Handy–Bessis bounds for a linear rotor in the potential −10 cos²θ, with M = 3

A linear rigid rotor at an angle θ to a field has H = J² + V, with V = −10 cos²θ, in units of its rotational constant. Its angular momentum about the field is M = 3, and J is not truncated. Bound the lowest level of this sector, E₀.

Bounds, including derived ones, are rounded outwards (lower ones down, upper ones up). Widths come from the printed numbers.

Let z = cos θ, with a prime for d/dz. The lowest state has no node, so μₜ = ∫zᵗ Gψ dz, with G = (1 − z²)^(3/2), are the moments of a positive measure. For a test function Gh, (H − E)Gh = GR with
  R = (z² − 1)h″ + 8zh′ + (−10z² + 12 − E)h.
At E = E₀, ∫GRψ dz = 0. Taking h = zᵗ for even t gives
  −10μₜ₊₂ + [(t + 3)(t + 4) − E]μₜ − t(t − 1)μₜ₋₂ = 0
With μ₀ = 1, in terms of E alone,
  μ₂ = 1.2 − 0.1E
  μ₄ = 3.4 − 0.42E + 0.01E²
  μ₆ = 17.6 − 2.572E + 0.098E² − 0.001E³
  μ₈ = (1482000 − 236480E + 11092E² − 188E³ + E⁴)/10000
  μ₁₀ = (185768000 − 31257040E + 1645744E² − 35348E³ + 320E⁴ − E⁵)/100000

Their Hankel matrix must be positive, also when weighted by 1 − z². For instance,
  μ₄ − μ₂² = 1.96 − 0.18E ≥ 0
  μ₂μ₆ − μ₄² = (47800 − 9952E + 652E² − 13E³)/5000 ≥ 0
Where that fails, some h has R > 0, which the integral above forbids at E₀. At E = 9.7,
  h = z² + 1
  h′ = 2z
  h″ = 2
  R = −10z⁴ + 10.3z² + 0.3
R is positive for −1 < z < 1, with minimum 0.30 at z = 0. As h > 0 too, the local energy E + R/h exceeds E, and E₀ > 9.7 (Barta).
At E = 10.74,
  h = z⁴ + 3.3z² + 5.3
  h′ = 4z³ + 6.6z
  h″ = 12z² + 6.6
  R = −10z⁶ + 12.26z⁴ − 1.442z² + 0.078
R is positive for −1 < z < 1, with minimum 0.033 at z ≈ ±0.253. Also h > 0, so E₀ > 10.74.
At E = 10.94,
  h = −z² − 1.7
  h′ = −2z
  h″ = −2
  R = 10z⁴ − 2.06z² + 0.198
R is positive for −1 < z < 1, with minimum 0.092 at z ≈ ±0.321. Here h < 0, so the local energy E + R/h is below E, and E₀ < 10.94.
The table has the best bounds found as more moments are used, each with an exactly checked h. Diagonalization guides the search for E. The interval's width is relative to the first excitation energy in this sector, E₁ − E₀ ≈ 6.35.

moments up to | largest parity block | E₀ | width | seconds
z² | 1 | [1.9, 12.1] | 1.6 | 0.03
z⁴ | 2 | [9.9, 10.89] | 0.16 | 0.04
z⁶ | 2 | [10.752, 10.780] | 0.0044 | 0.05
z⁸ | 3 | [10.77350, 10.77415] | 1.0×10⁻⁴ | 0.05
z¹⁰ | 3 | [10.773970, 10.7739810] | 1.7×10⁻⁶ | 0.06
z¹² | 4 | [10.77397775, 10.77397790] | 2.4×10⁻⁸ | 0.06

With moments up to z⁶: without the matrix weighted by 1 − z², only E₀ ≤ 10.780 is found.

Perturbation theory about the free rotor multiplies its lowest state by 1 + h₁ + h₂ + …, with
  h₁ = (5/9)z²
  h₂ = (800z² + 2025z⁴)/16038
Its partial sums, of the terms as rounded, compare with the best bounds on E₀ as follows.

order | energy term | sum | (sum − nearer bound)/(E₁ − E₀)
0 and 1 | 98/9 ≈ 10.88888889 | 10.88888889 | 0.018
2 | −800/8019 ≈ −0.09976306 | 10.78912583 | 0.0024
3 | ≈ −0.01326384 | 10.77586199 | 3.0×10⁻⁴
4 | ≈ −0.00169841 | 10.77416358 | 2.9×10⁻⁵
5 | ≈ −0.00017799 | 10.77398559 | 1.2×10⁻⁶
6 | ≈ −0.00000993 | 10.77397566 | −3.3×10⁻⁷

Let E* be the lowest level for M = 4. With test functions (1 − z²)² h,
  R = (z² − 1)h″ + 10zh′ + (−10z² + 20 − E)h
  −10μₜ₊₂ + [(t + 4)(t + 5) − E]μₜ − t(t − 1)μₜ₋₂ = 0
  μ₂ = 2 − 0.1E
  μ₄ = 8.2 − 0.62E + 0.01E²
  μ₆ = 56.64 − 5.164E + 0.134E² − 0.001E³
At E = 19.01,
  h = z⁴ + 4z² + 8.2
  h′ = 4z³ + 8z
  h″ = 12z² + 8
  R = −10z⁶ + 12.99z⁴ − 2.04z² + 0.118
R is positive for −1 < z < 1, with minimum 0.032 at z ≈ ±0.296. Also h > 0, so E* > 19.01.
At E = 19.12,
  h = −z² − 2.1
  h′ = −2z
  h″ = −2
  R = 10z⁴ − 1.88z² + 0.152
R is positive for −1 < z < 1, with minimum 0.064 at z ≈ ±0.307. Here h < 0, so the local energy E + R/h is below E, and E* < 19.12.
Moments up to z¹² put E* in [19.02675040, 19.02675045], and E* − E₀ in [8.2527725, 8.2527727].